Ground-state bootstrap of two coupled Kerr oscillators with two-photon driving

Bosonic modes a and b have, with no cut-off on the number of quanta,
  H = a†²a² − 2a†a + b†²b² − 3(b†² + b²) − (a†b + b†a).
Bound its lowest eigenvalue E₀ on both sides.

Bounds, including derived ones, are rounded outwards (lower ones down, upper ones up). Widths and growth factors come from the printed numbers, and keep two significant digits.

Means are taken in a ground state, averaged over (a, b) → (−a, −b) and complex conjugation, so they are real. The equations of motion are
  [a, H] = 2a†a² − 2a − b
  [b, H] = 2b†b² − a − 6b†
Stationarity, ⟨[O, H]⟩ = 0, gives
  O = a²: 4⟨a†a³⟩ − 2⟨a²⟩ − 2⟨ab⟩ = 0
  O = a†b: −2⟨a†b†a²⟩ + 2⟨b†²ab⟩ − ⟨a†a⟩ − 6⟨ab⟩ + 2⟨b†a⟩ + ⟨b†b⟩ = 0
  O = ab: 2⟨a†a²b⟩ + 2⟨b†ab²⟩ − ⟨a²⟩ − 2⟨ab⟩ − 6⟨b†a⟩ − ⟨b²⟩ = 0
  O = b²: 4⟨b†b³⟩ − 2⟨ab⟩ + 2⟨b²⟩ − 12⟨b†b⟩ − 6 = 0
No operator lowers the ground energy, so ⟨O†[H, O]⟩ ≥ 0:
  O = a: −2⟨a†²a²⟩ + 2⟨a†a⟩ + ⟨b†a⟩ ≥ 0
  O = a†: 2⟨a†²a²⟩ + 2⟨a†a⟩ − ⟨b†a⟩ − 2 ≥ 0
  O = b: −2⟨b†²b²⟩ + ⟨b†a⟩ + 6⟨b²⟩ ≥ 0
  O = b†: 2⟨b†²b²⟩ − ⟨b†a⟩ − 6⟨b²⟩ + 4⟨b†b⟩ ≥ 0
  O = a†a: ⟨b†a⟩ ≥ 0
  O = a†b: 2⟨a†²b†a²b⟩ − 2⟨a†b†²ab²⟩ + ⟨a†b†a²⟩ + 6⟨a†ab²⟩ + 2⟨a†b†ab⟩ − ⟨b†²ab⟩ − 2⟨b†²b²⟩ + ⟨b†a⟩ + 6⟨b²⟩ − 2⟨b†b⟩ ≥ 0

For a short certificate, H equals −15.6 + v†Gv, where the positive pivots of G's Gaussian elimination show that it is a sum of squares:
  v = (b², b†b, b†a, a†b, a†a, 1), G = [0.898, 0, 0, 0, 0, −3; 0, 0.102, −0.0507, 0.0507, −0.1325, −0.108; 0, −0.0507, 0.151, 0, 0.245, −0.719; 0, 0.0507, 0, 0.114, −0.245, 0.0147; 0, −0.1325, 0.245, −0.245, 1, −1.5755; −3, −0.108, −0.719, 0.0147, −1.5755, 15.6], pivots ≈ 0.90, 0.10, 0.13, 0.084, 0.021, 0.036
So E₀ ≥ −15.6.

By themselves, squares O†O with O above degree 2 add nothing, since their leading terms can't cancel. They count in the rows that impose both ⟨O†O⟩ ≥ 0 and ⟨O†[H, O]⟩ ≥ 0. The table has the least and greatest ⟨H⟩ that the constraints allow, for all O up to a degree, from exactly checked semidefinite duals. The width between them is relative to 0.833, the best upper bound's gain over the best coherent state, whose energy is about −14.160.

constraints | free moments | lower | upper | width | seconds
squares only | 25 | −15.088 | none | — | 0.03
both, degree 2 | 35 | −15.088 | −5.709 | 11 | 0.1
both, degree 3 | 76 | −15.007 | −14.952 | 0.066 | 0.6
both, degree 4 | 138 | −14.993223 | −14.99237 | 0.0010 | 6
both, degree 5 | 225 | −14.993189433 | −14.99284 | 4.2×10⁻⁴ | 51

A trial state with 30 oscillator states a mode gives E₀ ≤ −14.993189432. With constraints left out at degree 4, each bound's distance from the opposite end of the best interval, [−14.993189433, −14.993189432], grows by the factor in brackets:

restriction | lower | upper
O above degree 2 only annihilates | −15.041 (×1400) | −14.247 (×910)
O above degree 2 has at most one creation operator | −14.9943 (×33) | −14.969 (×30)
no O above degree 2 mixes modes | −15.0021 (×270) | −14.821 (×210)
⟨O†[H, O]⟩ ≥ 0 only to degree 3, stationarity kept | −14.993223 (×1.0) | −14.99234 (×1.0)
⟨O†O⟩ only to degree 3 | −14.9948 (×48) | −14.9888 (×5.4)

With ⟨H⟩ at most the trial state's energy, the constraints bound other means, beside uncertified values.

mean of | certified at degree 4 | an optimum with squares only
a†a | [2.01745, 2.01761] | 2.03
b†b | [3.38890, 3.38906] | 3.40
a†²a² | [2.77480, 2.77522] | 2.75
a†² + a² | [2.55903, 2.55933] | 2.50
a†b + b†a | [4.88661, 4.88689] | 4.93
a†b† + ab | [4.77913, 4.77945] | 4.73
a†b†ab | [6.73198, 6.73262] | 6.73

The best coherent state, rounded to a = 1.3 and b = 1.8, gives E₀ ≤ −14.146. The ratio ⟨a†²a²⟩/⟨a†a⟩² is in [0.6816, 0.6819], so the number distribution is narrower than Poisson's. The covariance of a†a and b†b is negative, in [−0.1059, −0.1043].